Density-matrix bounds for HSeSeH as the orbital space grows

The model geometry is C2, with these bond lengths in Å: Se1–Se2 2.33; Se1–H1, Se2–H2 1.48. Angle: H1–Se1–Se2 97°. Dihedral: H1–Se1–Se2–H2 −90°. H(M) is the Coulomb Hamiltonian of 10 electrons in the 5 highest filled orbitals of restricted Hartree–Fock/def2-SVP and the first M − 5 of their MP2 natural virtual orbitals, with 30 inner orbitals (15 a, 15 b) kept full. This finite model is defined by its integrals in double precision, and its lower bounds say nothing about the continuum.

Orbitals (C2 labels; main atomic weights; outer means beyond the valence shells):
1 (a): σ(Se–Se, Se–H); Se 4p 63%, H 1s 33%
2 (b): σ(Se–H); Se 4p 64%, H 1s 23%
3 (a): σ(Se1–Se2); Se 4p 91%, Se 4s 8%
4 (b): mixed; Se 4p 95%
5 (a): mixed; Se 4p 94%
6 (b): σ*(Se1–Se2); Se 4p 84%
7 (a): σ*(Se–H); Se 4p 35%, H 1s 35%, non-valence 25%
8 (b): σ*(Se–H); H 1s 32%, Se 4p 31%, non-valence 30%
9 (a), 10 (b), 11 (a): outer Se d

E(M) is its lowest singlet eigenvalue, in millihartree (mEh) from the Hartree–Fock determinant Φ, at −4800.2623 hartree. How tight are the lower bounds at M = 6, 8, 10 and 11, and does a bound for one space hold in the next?

Energy bounds are rounded outwards (lower ones down, upper ones up), and the tabulated MP2, CCSD and CCSD(T) energies towards E. The gaps and percentages that follow come from the printed numbers, and are rounded up where marked ≤.

⟨H⟩ is linear in the one- and two-electron density matrices (the moments), so its minimum under conditions that every state obeys is a lower bound, here certified in interval arithmetic. The minimizing moments are called the optimum. With annihilators a, occupations n = a†a and their total N, ⟨B†B⟩ ≥ 0 for any linear combination B of monomials aa (D), a†a† (Q) or a†a (G). For aaa (T1) or a†aa (T2), the three-electron terms cancel in ⟨B†B + BB†⟩ ≥ 0. The moments are spin-invariant, and obey the sum rules ⟨X(N − 10)⟩ = ⟨XS_z⟩ = 0 for X = 1 or a†a.

The MP2 occupations of orbitals 6 to 11 are 0.028, 0.020, 0.020, 0.013, 0.013, 0.011. Full CI gives the trial states Ψ, which are numerically exact.
M | determinants | totally symmetric singlet functions | distinct moments | E ≤
6 | C(6,5)² = 36 | 12 | 201 | −12.1764
8 | C(8,5)² = 3,136 | 600 | 580 | −40.0232
10 | C(10,5)² = 63,504 | 9,752 | 1,355 | −67.64
11 | C(11,5)² = 213,444 | 30,592 | 1,957 | −80.91

Lower bounds, each with its gap over the correlation energy −E(M) and its seconds (– was not run):
M | DQ | DQG | DQG+T1 | DQG+T1+T2
6 | −12.1765 (≤ 0.00083%, 0.05) | −12.1765 (≤ 0.00083%, 0.09) | −12.1765 (≤ 0.00083%, 0.2) | −12.1765 (≤ 0.00083%, 0.7)
8 | −161.4 (303%, 0.2) | −46.76 (17%, 0.4) | −44.03 (10%, 0.9) | −40.1499 (0.32%, 7.0)
10 | −737 (990%, 1.1) | −91.9 (36%, 2.0) | −76.13 (13%, 4.9) | –
11 | −852 (953%, 3.2) | −111.9 (38%, 6.0) | −94.79 (17%, 18) | –
At M = 6 there are only two holes, for which Q is exact.

At M = 8 (moments are uncertified), the DQG optimum violates T1, for example on orbitals 3 [σ(Se1–Se2)], 5 [mixed], 6 [σ*(Se1–Se2)] and 8 [σ*(Se–H)]. Take B₁ = a₅↑a₃↓a₃↑, B₂ = a₆↓a₆↑a₅↑, B₃ = a₈↓a₈↑a₅↑ and B₄ = a₈↓a₆↑a₅↑ (braces are anticommutators).
rounded mean of | Ψ | DQG
{B₁†, B₁} = n₃↑n₃↓n₅↑ + (1−n₃↑)(1−n₃↓)(1−n₅↑) = 1 − n₃↑ − n₃↓ − n₅↑ + n₃↑n₃↓ + n₃↑n₅↑ + n₃↓n₅↑ | 0.9783 | 0.9766
{B₂†, B₂} = n₅↑n₆↑n₆↓ + (1−n₅↑)(1−n₆↑)(1−n₆↓) | 0.0158 | 0.0145
{B₃†, B₃} = n₅↑n₈↑n₈↓ + (1−n₅↑)(1−n₈↑)(1−n₈↓) | 0.0074 | 0.0059
{B₄†, B₄} = n₅↑n₆↑n₈↓ + (1−n₅↑)(1−n₆↑)(1−n₈↓) | 0.0029 | 0.0036
{B₁†, B₂} = [n₅↑ + (1−n₅↑)]a†₃↑a†₃↓a₆↓a₆↑ = a†₃↑a†₃↓a₆↓a₆↑ | −0.0910 | −0.0888
{B₁†, B₃} = [n₅↑ + (1−n₅↑)]a†₃↑a†₃↓a₈↓a₈↑ = a†₃↑a†₃↓a₈↓a₈↑ | −0.0109 | −0.0113
{B₁†, B₄} = [n₅↑ + (1−n₅↑)]a†₃↑a†₃↓a₈↓a₆↑ = a†₃↑a†₃↓a₈↓a₆↑ | −0.0168 | −0.0257
{B₂†, B₃} = [n₅↑ + (1−n₅↑)]a†₆↑a†₆↓a₈↓a₈↑ = a†₆↑a†₆↓a₈↓a₈↑ | 0.0039 | 0.0065
{B₂†, B₄} = [n₅↑n₆↑ − (1−n₅↑)(1−n₆↑)]a†₆↓a₈↓ = −(1 − n₅↑ − n₆↑)a†₆↓a₈↓ | 0.0007 | −0.0002
{B₃†, B₄} = [n₅↑n₈↓ − (1−n₅↑)(1−n₈↓)]a†₈↑a₆↑ = −(1 − n₅↑ − n₈↓)a†₈↑a₆↑ | −0.0004 | 0.0013
For B = B₁ + 8B₂ − 8B₃ + 7B₄, the last column gives ⟨B†B + BB†⟩ = 0.9766 + 64×0.0145 + 64×0.0059 + 49×0.0036 − 16×0.0888 + 16×0.0113 − 14×0.0257 − 128×0.0065 − 112×0.0002 − 112×0.0013 = −0.1412, against 0.7124 in Ψ. Alone, this 4×4 block gains next to nothing.

At M = 8, the DQG optimum violates T2, for example on orbitals 3 [σ(Se1–Se2)], 5 [mixed] and 7, 8 [σ*(Se–H)]. Take B₁ = a†₈↓a₇↑a₅↑, B₂ = a†₈↓a₇↑a₃↑ and B₃ = a†₇↓a₈↑a₅↑, with {B₂†, B₃} = 0.
rounded mean of | Ψ | DQG
{B₁†, B₁} = n₅↑n₇↑(1−n₈↓) + (1−n₅↑)(1−n₇↑)n₈↓ = n₈↓ + n₅↑n₇↑ − n₅↑n₈↓ − n₇↑n₈↓ | 0.0081 | 0.0067
{B₂†, B₂} = n₃↑n₇↑(1−n₈↓) + (1−n₃↑)(1−n₇↑)n₈↓ | 0.0076 | 0.0041
{B₃†, B₃} = n₅↑(1−n₇↓)n₈↑ + (1−n₅↑)n₇↓(1−n₈↑) | 0.0062 | 0.0024
{B₁†, B₂} = [n₇↑(1−n₈↓) − (1−n₇↑)n₈↓]a†₅↑a₃↑ = (n₇↑ − n₈↓)a†₅↑a₃↑ | 0.0000 | −0.0037
{B₁†, B₃} = −[n₅↑ + (1−n₅↑)]a†₇↑a†₇↓a₈↓a₈↑ = −a†₇↑a†₇↓a₈↓a₈↑ | −0.0051 | −0.0043
For B = B₁ + B₂ + B₃, the last column gives ⟨B†B + BB†⟩ = 0.0067 + 0.0041 + 0.0024 − 2×0.0037 − 2×0.0043 = −0.0028, against 0.0117 in Ψ. Alone, this 3×3 block gives E ≥ −46.69, closing 1.0% of the gap.

At M = 10, the DQG optimum violates T1, for example on orbitals 1 [σ(Se–Se, Se–H)], 3 [σ(Se1–Se2)], 6 [σ*(Se1–Se2)] and 10 [outer Se d]. Take B₁ = a₁₀↑a₆↑a₁↑ and B₂ = a₁₀↑a₆↑a₃↑.
rounded mean of | Ψ | DQG
{B₁†, B₁} = n₁↑n₆↑n₁₀↑ + (1−n₁↑)(1−n₆↑)(1−n₁₀↑) = 1 − n₁↑ − n₆↑ − n₁₀↑ + n₁↑n₆↑ + n₁↑n₁₀↑ + n₆↑n₁₀↑ | 0.0086 | 0.0079
{B₂†, B₂} = n₃↑n₆↑n₁₀↑ + (1−n₃↑)(1−n₆↑)(1−n₁₀↑) | 0.0040 | −0.0002
{B₁†, B₂} = [n₆↑n₁₀↑ − (1−n₆↑)(1−n₁₀↑)]a†₁↑a₃↑ = −(1 − n₆↑ − n₁₀↑)a†₁↑a₃↑ | 0.0025 | 0.0044
The last column's −0.0002 for B₂ is already impossible, and the cross term makes it worse. For B = B₁ − 2B₂, ⟨B†B + BB†⟩ = 0.0079 − 4×0.0002 − 4×0.0044 = −0.0105, against 0.0146 in Ψ. Alone, this 2×2 block gains next to nothing.

At M = 10, the DQG optimum violates T2, for example on orbitals 1 [σ(Se–Se, Se–H)], 3 [σ(Se1–Se2)], 4 [mixed] and 6 [σ*(Se1–Se2)]. Take B₁ = a†₃↓a₆↑a₄↑, B₂ = a†₄↓a₆↑a₁↑ and B₃ = a†₄↓a₆↑a₃↑.
rounded mean of | Ψ | DQG
{B₁†, B₁} = (1−n₃↓)n₄↑n₆↑ + n₃↓(1−n₄↑)(1−n₆↑) = n₃↓ − n₃↓n₄↑ − n₃↓n₆↑ + n₄↑n₆↑ | 0.0141 | 0.0140
{B₂†, B₂} = n₁↑(1−n₄↓)n₆↑ + (1−n₁↑)n₄↓(1−n₆↑) | 0.0094 | 0.0078
{B₃†, B₃} = n₃↑(1−n₄↓)n₆↑ + (1−n₃↑)n₄↓(1−n₆↑) | 0.0060 | 0.0024
{B₁†, B₂} = −[n₆↑ + (1−n₆↑)]a†₄↑a†₄↓a₃↓a₁↑ = −a†₄↑a†₄↓a₃↓a₁↑ | 0.0002 | 0.0004
{B₁†, B₃} = −[n₆↑ + (1−n₆↑)]a†₄↑a†₄↓a₃↓a₃↑ = −a†₄↑a†₄↓a₃↓a₃↑ | −0.0038 | −0.0058
{B₂†, B₃} = [(1−n₄↓)n₆↑ − n₄↓(1−n₆↑)]a†₁↑a₃↑ = −(n₄↓ − n₆↑)a†₁↑a₃↑ | 0.0019 | 0.0034
For B = B₁ − B₂ + 2B₃, the last column gives ⟨B†B + BB†⟩ = 0.0140 + 0.0078 + 4×0.0024 − 2×0.0004 − 4×0.0058 − 4×0.0034 = −0.0062, against 0.0243 in Ψ. Alone, this 3×3 block gains next to nothing.

The best bounds enclose the fall in E at each step. The last two columns name the first trial state that lies below the smaller space's lower bound.
step | at least | at most | undercuts DQG | undercuts DQ
6 → 8 | −12.1765 − (−40.0232) = 27.8467 | −12.1764 − (−40.1499) = 27.9735 | M = 8 | M = 8
8 → 10 | −40.1499 − (−67.64) = 27.4901 | −40.0232 − (−76.13) = 36.1068 | M = 10 | none here
10 → 11 | −76.13 − (−80.91) = 4.78 | −67.64 − (−94.79) = 27.15 | none here | none here
So a bound does not carry over: the best one for M = 6, 8 or 10 is provably false in the next space.

Floating-point approximations, and the side of E(M) on which the bounds put them:
M | MP2 | CCSD | CCSD(T)
6 | −7.7 above | −12.1765 undecided | −12.1765 undecided
8 | −27.0 above | −39.81 above | −39.954 above
10 | −51.6 above | −67.09 above | −67.50 above
11 | −64.9 above | −80.23 above | −80.73 above
With all 39 virtual orbitals, MP2 gives −163.0.